A wire network of six cells at flux 1/4 per square

1 2 3 3 ·
1 1 3 3 3
4 1 5 6 3

Equal digits mark the unit squares of one cell, and thin wires follow the cells' outlines. With f = 1/4 flux quanta per square, bound the lowest eigenvalue λ of (−i d/ds − a)², where a is the vector potential along a wire and junctions are Kirchhoff. In a superconductor, λ sets the Little–Parks shift of Tc.

Bounds are rounded outwards (lower ones down, upper ones up). Percentages come from the printed bounds.

From the picture's lower left corner, the junctions are at A(1, 3), B(2, 3), C(2, 2), D(0, 1), E(2, 1), F(3, 1), G(1, 0), H(2, 0), I(3, 0), J(4, 0). A ring of length P whose flux is δ from an integer costs at least (2πδ/P)². Share out each wire's kinetic energy among rings:

cells enclosed | wires | P | flux | level | share | share×level ≥
2 | AB AC BC | 4 | 1/4 | π²/64 | 1/4 | 0.0385
3 | BC BJ CE EF FJ | 12 | 3/2 | π²/144 | 1/2 | 0.0342
4 | DG DG′ | 4 | 1/4 | π²/64 | 1/4 | 0.0385
5 | EF EH FI HI | 4 | 1/4 | π²/64 | 1/4 | 0.0385
6 | FI FJ IJ | 4 | 1/4 | π²/64 | 1/4 | 0.0385
1, 2, 4 | AB AD BC CE DG′ EH GH | 10 | 3/2 | π²/100 | 1/4 | 0.0246
1, 5, 6 | AC AD CE DG EF FJ GH HI IJ | 14 | 3/2 | π²/196 | 1/4 | 0.0125
1, 2, 3, 4, 5, 6 | AB AD BJ DG′ GH HI IJ | 16 | 7/2 | π²/256 | 1/2 | 0.0192

No wire's shares may exceed 1 in all, and each wire collects share×level from every ring through it. The phase θ is for later.

wire | cells beside it | ℓ | θ = 2πf∫x dy | share used | cost per probability
AB | 2 | 1 | 0 | 1 | 0.0385 + 0.0246 + 0.0192 = 0.0823
AC | 1, 2 | 2 | −π/2 | 1/2 | 0.0385 + 0.0125 = 0.0510
AD | 1 | 3 | 0 | 1 | 0.0246 + 0.0125 + 0.0192 = 0.0563
BC | 2, 3 | 1 | −π | 1 | 0.0385 + 0.0342 + 0.0246 = 0.0973
BJ | 3 | 7 | −7π | 1 | 0.0342 + 0.0192 = 0.0534
CE | 1, 3 | 1 | −π | 1 | 0.0342 + 0.0246 + 0.0125 = 0.0713
DG | 1, 4 | 2 | −π/2 | 1/2 | 0.0385 + 0.0125 = 0.0510
DG′ | 4 | 2 | 0 | 1 | 0.0385 + 0.0246 + 0.0192 = 0.0823
EF | 3, 5 | 1 | 0 | 1 | 0.0342 + 0.0385 + 0.0125 = 0.0852
EH | 1, 5 | 1 | −π | 1/2 | 0.0385 + 0.0246 = 0.0631
FI | 5, 6 | 1 | −3π/2 | 1/2 | 0.0385 + 0.0385 = 0.0770
FJ | 3, 6 | 2 | −2π | 1 | 0.0342 + 0.0385 + 0.0125 = 0.0852
GH | 1 | 1 | 0 | 1 | 0.0246 + 0.0125 + 0.0192 = 0.0563
HI | 5 | 1 | 0 | 1 | 0.0385 + 0.0125 + 0.0192 = 0.0702
IJ | 6 | 1 | 0 | 1 | 0.0385 + 0.0125 + 0.0192 = 0.0702

The cheapest wire bounds the whole, so λ ≥ 0.0510, set by AC and DG. From above, London's trial state has constant modulus. If its phase winds (1, 0, 2, 0, 0, 0) times around the cells, its loop currents 2πj obey Kirchhoff's equations, with lengths as resistances and winding − flux as the source:

10j₁ − 2j₂ − j₃ − 2j₄ − j₅ = 1 − 1
−2j₁ + 4j₂ − j₃ = −1/4
−j₁ − j₂ + 12j₃ − j₅ − 2j₆ = 2 − 3/2
−2j₁ + 4j₄ = −1/4
−j₁ − j₃ + 4j₅ − j₆ = −1/4
−2j₃ − j₅ + 4j₆ = −1/4

Thus j ≈ (−0.04042, −0.07999, 0.01091, −0.08271, −0.08975, −0.07948), and Σj×(right side) ≈ 0.08844. Times 4π², over the total length 27, this gives λ ≤ 0.1294. The windings (2, 0, 2, 0, 0, 0) give the next-lowest value, 0.2093.

Solving on each wire gives an exact count. The levels below k² number Σ⌊kℓ/π⌋ plus the negative pivots of the Hermitian matrix with diagonal Σ cot kℓ and off-diagonals −Σexp(iθ)/sin kℓ.

Here every kℓ is below π, so only the pivots count.

k | pivots, A to J | count
0.3034 | 5.41, 3.70, 3.92, 2.96, 6.50, 6.10, 3.91, 4.49, 5.28, 0.00043 | 0
0.3035 | 5.41, 3.70, 3.91, 2.96, 6.49, 6.10, 3.91, 4.49, 5.28, −0.0073 | 1

The count gives 0.092051 ≤ λ ≤ 0.092113. The rings reach 55% of that upper bound, and London's exceeds it by 40%.

The three methods at this and other fields:

flux f | rings' bound, best shares | λ | London's bound | windings
1/12 | 0.0270 | 0.0570 to 0.0571 | 0.0617 | (0, 0, 1, 0, 0, 0)
1/6 | 0.0232 | 0.0499 to 0.0500 | 0.0547 | (1, 0, 1, 0, 0, 0)
1/4 | 0.0540 | 0.092051 to 0.092113 | 0.130 | (1, 0, 2, 0, 0, 0)
1/3 | 0.0246 | 0.110 to 0.111 | 0.219 | (2, 0, 2, 0, 0, 0)
5/12 | 0.0506 | 0.119 to 0.120 | 0.304 | (2, 0, 3, 0, 1, 0)
1/2 | 0.0555 | 0.117 to 0.118 | 0.332 | (2, 0, 3, 1, 0, 1)